The magnetization curve of a spin-(1, ½, ½, ½) Heisenberg strip with four sites and one square per cell

Each cell n ∈ ℤ has spins aₙ, bₙ, cₙ and dₙ of lengths 1, ½, ½ and ½ (ħ = 1), and

H = H₀ − h Sᶻ_total, with H₀ = Σₙ [aₙ·bₙ + cₙ·dₙ + aₙ·cₙ + bₙ·dₙ + cₙ·aₙ₊₁].

Bound M, the ground state's Sᶻ per cell, for h ≥ 0.

Bounds on energies, M and h are rounded outwards (lower ones down, upper ones up). Widths come from the printed bounds.

Let e(h) be the ground-state energy per cell. At h = 1.2, the translates of

K = a₂·b₂ + c₂·d₂ + a₂·c₂ + b₂·d₂ + 0.75 c₁·a₂ + 0.25 c₂·a₃ − 1.25 aᶻ₂ + 0.05 aᶻ₃ − 1.2 bᶻ₂ − 0.5 cᶻ₁ − 0.7 cᶻ₂ − 1.2 dᶻ₂

add up to H. The cluster also holds d₁, which this operator leaves free but the sectors count. The lowest sectors of K begin at −3.58004 for total Sᶻ = −½ (66 states), −3.58004 for ½ (66), −3.571 for 3/2 (47) and −3.481 for 5/2 (23). So e(1.2) ≥ −3.581.

Below, L ≤ e comes in the same way from clusters of up to nine spins, with the best added operator that cancels between translates. These are separate certificates, which are not printed, and L(1.2) = −3.487 improves on the bound from K. A matrix-product state with ⟨H₀⟩ ≤ ε and magnetization m (both rounded safely) gives e ≤ U = ε − hm, rounded up. Reversing all spins shows that M ≥ 0 for h > 0. A ground state at h is a trial state at h′, so (h′ − h)M ≤ U(h) − L(h′), and the best h′ on each side gives the last column. A cluster certificate proves M = 2.5 for h > 3.677.

h | ε | m | U | L | proved M
0 | −2.8644 | 0.5 | −2.8644 | −2.911 | within ±0.52
0.3 | −2.8644 | 0.5 | −3.0144 | −3.042 | 0.34 to 0.53
0.6 | −2.8644 | 0.5 | −3.1644 | −3.186 | 0.42 to 0.54
0.9 | −2.8644 | 0.5 | −3.3144 | −3.334 | 0.45 to 0.58
1.2 | −2.8644 | 0.5 | −3.4644 | −3.487 | 0.46 to 0.78
1.5 | −2.4348 | 0.8138 | −3.6555 | −3.698 | 0.56 to 1.11
1.8 | −1.9275 | 1.121 | −3.9453 | −3.986 | 0.82 to 1.42
2.1 | −1.1828 | 1.5 | −4.3328 | −4.37 | 1.15 to 1.60
2.4 | −1.1828 | 1.5 | −4.7828 | −4.81 | 1.37 to 1.74
2.7 | −0.7018 | 1.6856 | −5.2529 | −5.304 | 1.47 to 1.91
3 | −0.2088 | 1.8588 | −5.7852 | −5.825 | 1.62 to 2.05
3.3 | 0.3334 | 2.0308 | −6.3682 | −6.398 | 1.81 to 2.21
3.6 | 1.2179 | 2.2858 | −7.0109 | −7.03 | 2.04 to 2.47
3.9 | 2 | 2.5 | −7.75 | −7.75 | 2.5

The trial energy −2.8644 − 0.5h exceeds L(0) by at most 0.0466 and L(1.2) by at most 0.0226, so 0.5 − 0.0466/h ≤ M ≤ 0.5 + 0.0226/(1.2 − h) in between. For 0.3 ≤ h ≤ 0.9, this keeps M within 0.34 to 0.58, where 1/2 is 1/5 of saturation. The trial state at h = 0 has, averaged over n, ⟨aᶻₙ⟩ = 0.689, ⟨bᶻₙ⟩ = −0.248, ⟨cᶻₙ⟩ = −0.283, ⟨dᶻₙ⟩ = 0.342, ⟨aₙ·bₙ⟩ = −0.781, ⟨cₙ·dₙ⟩ = −0.364, ⟨aₙ·cₙ⟩ = −0.670, ⟨bₙ·dₙ⟩ = −0.441 and ⟨cₙ·aₙ₊₁⟩ = −0.609.

The trial states stay at m ≈ 3/2 (3/5 of saturation) from h = 2.1 to 2.4, but with U − L up to 0.0372 there, M is held only loosely. The trial state at h = 2.1 has, averaged over n, ⟨aᶻₙ⟩ = 0.769, ⟨bᶻₙ⟩ = 0.410, ⟨cᶻₙ⟩ = −0.110, ⟨dᶻₙ⟩ = 0.431, ⟨aₙ·bₙ⟩ = 0.115, ⟨cₙ·dₙ⟩ = −0.285, ⟨aₙ·cₙ⟩ = −0.579, ⟨bₙ·dₙ⟩ = 0.099 and ⟨cₙ·aₙ₊₁⟩ = −0.532.

At h = 0.6, the rows 0 and 1.2 give (−2.911 + 3.1644)/0.6 ≤ M ≤ (−3.1644 + 3.487)/0.6. That interval depends on the cluster (a run of sites in the order a₁, b₁, c₁, d₁, a₂, …) as follows.

best of up to three clusters of each length, by the sum of both L | L(0) | L(1.2) | M(0.6) | width, as a part of saturation | time
a₁…a₂ | −2.958 | −3.738 | 0.34 to 0.96 | 25% | 0.2 s
a₁…b₂ | −2.956 | −3.66 | 0.34 to 0.83 | 20% | 0.3 s
a₁…c₂ | −2.956 | −3.523 | 0.34 to 0.60 | 10% | 0.7 s
a₁…d₂ | −2.912 | −3.511 | 0.42 to 0.58 | 6.4% | 3 s
first table (up to 9 spins) | −2.911 | −3.487 | 0.42 to 0.54 | 4.8% | 9 s

The rounded table can't prove an exactly flat plateau, but it limits how wide one can be. A state of magnetization M has ⟨H₀⟩ ≥ L + hM for every row of the first table. To be a ground state it must lie at or below every trial energy, which is possible only between the fields listed here for chosen values of M.

M | ⟨H₀⟩ ≥ | lowest h | highest h
1/2 | −2.884 | 0 | (−2.4348 + 2.884)/(0.8138 − 0.5) ≤ 1.44
3/2 | −1.21 | (−1.21 + 1.9275)/(1.5 − 1.121) ≥ 1.89 | (−0.7018 + 1.21)/(1.6856 − 1.5) ≤ 2.74